The saturation field of the spin-(1, ½) XXZ two-leg ladder with single-ion anisotropy

Each cell n ∈ ℤ has spins aₙ and bₙ of lengths 1 and ½ (ħ = 1), and

H = H₀ − h Sᶻ_total, with H₀ = Σₙ [−(aˣₙaˣₙ₊₁ + aʸₙaʸₙ₊₁) − (bˣₙbˣₙ₊₁ + bʸₙbʸₙ₊₁) − 1.5 (aᶻₙaᶻₙ₊₁ + bᶻₙbᶻₙ₊₁) + 0.75 (aˣₙbˣₙ + aʸₙbʸₙ) + 1.125 aᶻₙbᶻₙ + 0.25 (aᶻₙ)²].

Bracket h_sat, the least h at which the polarized state is a ground state.

Bounds and percentage ranges are rounded outwards (lower ends down, upper ends up), but values after ≈ are rounded to the nearest. Excesses come from the printed numbers.

The polarized state has ⟨H₀⟩ = −1.5 × 1 − 1.5 × 1/4 + 1.125 × 1/2 + 0.25 × 1 = −1.0625 per cell. A magnon (one spin lowered by a step) of momentum k costs an eigenvalue of h + T, where the Hermitian matrix T has

T_aa = 2.1875 − 2 cos k, T_bb = 0.375 − cos k, T_ab = 0.375√2.

With u = cos k, det(h + T) = h² − 3uh + 2.5625h + 2u² − 2.9375u + 69/128. This is h² − 0.4375h − 51/128 at k = 0 and h² + 5.5625h + 701/128 at k = π. Over all k, the largest root in h occurs at k = 0. Below it a magnon lowers the energy, so h_sat ≥ h₁ = (7 + √457)/32 ≈ 0.88680.

For each spin let ν = s − Sᶻ and β = S⁺/√(2s). Then, summing the quadratic form over sites, H = const + β†(h + T)β + V, with

V = Σₙ [−1.5 [ν(aₙ)ν(aₙ₊₁) + ν(bₙ)ν(bₙ₊₁)] + 1.125 ν(aₙ)ν(bₙ) + (h + 2.6875) ν(aₙ)(ν(aₙ) − 1)/2].

Magnons attract through ν(aₙ)ν(aₙ₊₁) and ν(bₙ)ν(bₙ₊₁), so h₁ might not suffice.

N magnons that change H₀ by E prove h_sat ≥ −E/N. A site named twice is lowered twice. Each row below limits the span from the first magnon to the last, in sites ordered a₁, b₁, a₂, …, which cramps the larger N.

N | greatest span | states | momentum | mean span | h_sat ≥ | above h₁?
2 | 48 | 97 | 0 | 6.1 | 0.9075 | yes
3 | 24 | 600 | 0 | 6.9 | 0.9407 | yes
4 | 12 | 644 | 0 | 7.2 | 0.9676 | yes
5 | 8 | 404 | 0 | 8.0 | 0.8861 | no
6 | 6 | 144 | 0 | 5.7 | −0.0122 | no

The four magnons favour b₁b₂b₃b₄ (45%), b₁b₂b₃b₅ (10%) and b₁b₃b₄b₅ (10%), with the rest spread over other configurations. A matrix-product state of bond dimension 16 has ⟨H₀⟩ ≤ −2.25782 and ⟨Sᶻ⟩ ≥ 0.49999 per cell, which gives h_sat ≥ (−1.0625 + 2.25782)/(1.5 − 0.49999) ≥ 1.1953.

From above, H is the sum of the translates of

K = −(aˣ₁aˣ₂ + aʸ₁aʸ₂) − (bˣ₁bˣ₂ + bʸ₁bʸ₂) − (3/2) (aᶻ₁aᶻ₂ + bᶻ₁bᶻ₂) + (3/8) (aˣ₁bˣ₁ + aʸ₁bʸ₁ + aˣ₂bˣ₂ + aʸ₂bʸ₂) + (9/16) (aᶻ₁bᶻ₁ + aᶻ₂bᶻ₂) + (1/8) [(aᶻ₁)² + (aᶻ₂)²] − h[(1/2) (aᶻ₁ + aᶻ₂ + bᶻ₁ + bᶻ₂)],

whose polarized state lies below all its states with 1, 2, 3 and 4 magnons beyond h ≈ 0.887, 1.212, 0.495 and 0.606 respectively (no larger number needs more than the highest of these), so h_sat ≤ 1.212. Longer runs of sites, and added terms that cancel between translates, give these upper bounds:

best cluster tried of each length | equal shares | best terms added | excess over 1.1953 | time
a₁…b₂ | 1.212 | 1.212 | 1.4% | 0.08 s
b₁…b₃ | 1.368 | 1.1995 | 0.35% | 0.1 s
a₁…b₃ | 1.207 | 1.19941 | 0.34% | 0.2 s
b₁…b₄ | 1.341 | 1.1965 | 0.10% | 0.7 s

So 1.1953 ≤ h_sat ≤ 1.1965, which exceeds h₁ by 34.7 to 35.0%. The lower bound comes from the matrix-product state, and the upper from the row b₁…b₄, by separate certificates that are not printed.

With coupling g on (aᶻₙ)², and 2, 3 and 4 magnons kept within spans of only 32, 16 and 10 sites, which can understate or hide their binding:

g | h₁ | reached at | from 2 to 4 magnons | best upper bound on b₁…b₄
0.125 | (5 + 3√57)/32 ≈ 0.8640 | k = 0 | 0.9478 (N = 4) | 1.1938
0.375 | (9 + √409)/32 ≈ 0.9132 | k = 0 | 0.9596 (N = 4) | 1.1994
0.5 | (11 + 3√41)/32 ≈ 0.9440 | k = 0 | 0.9668 (N = 4) | 1.2026
0.75 | (15 + √313)/32 ≈ 1.0216 | k = 0 | no clear gain | 1.2103
1 | 1.125 | k = 0 | no clear gain | 1.2203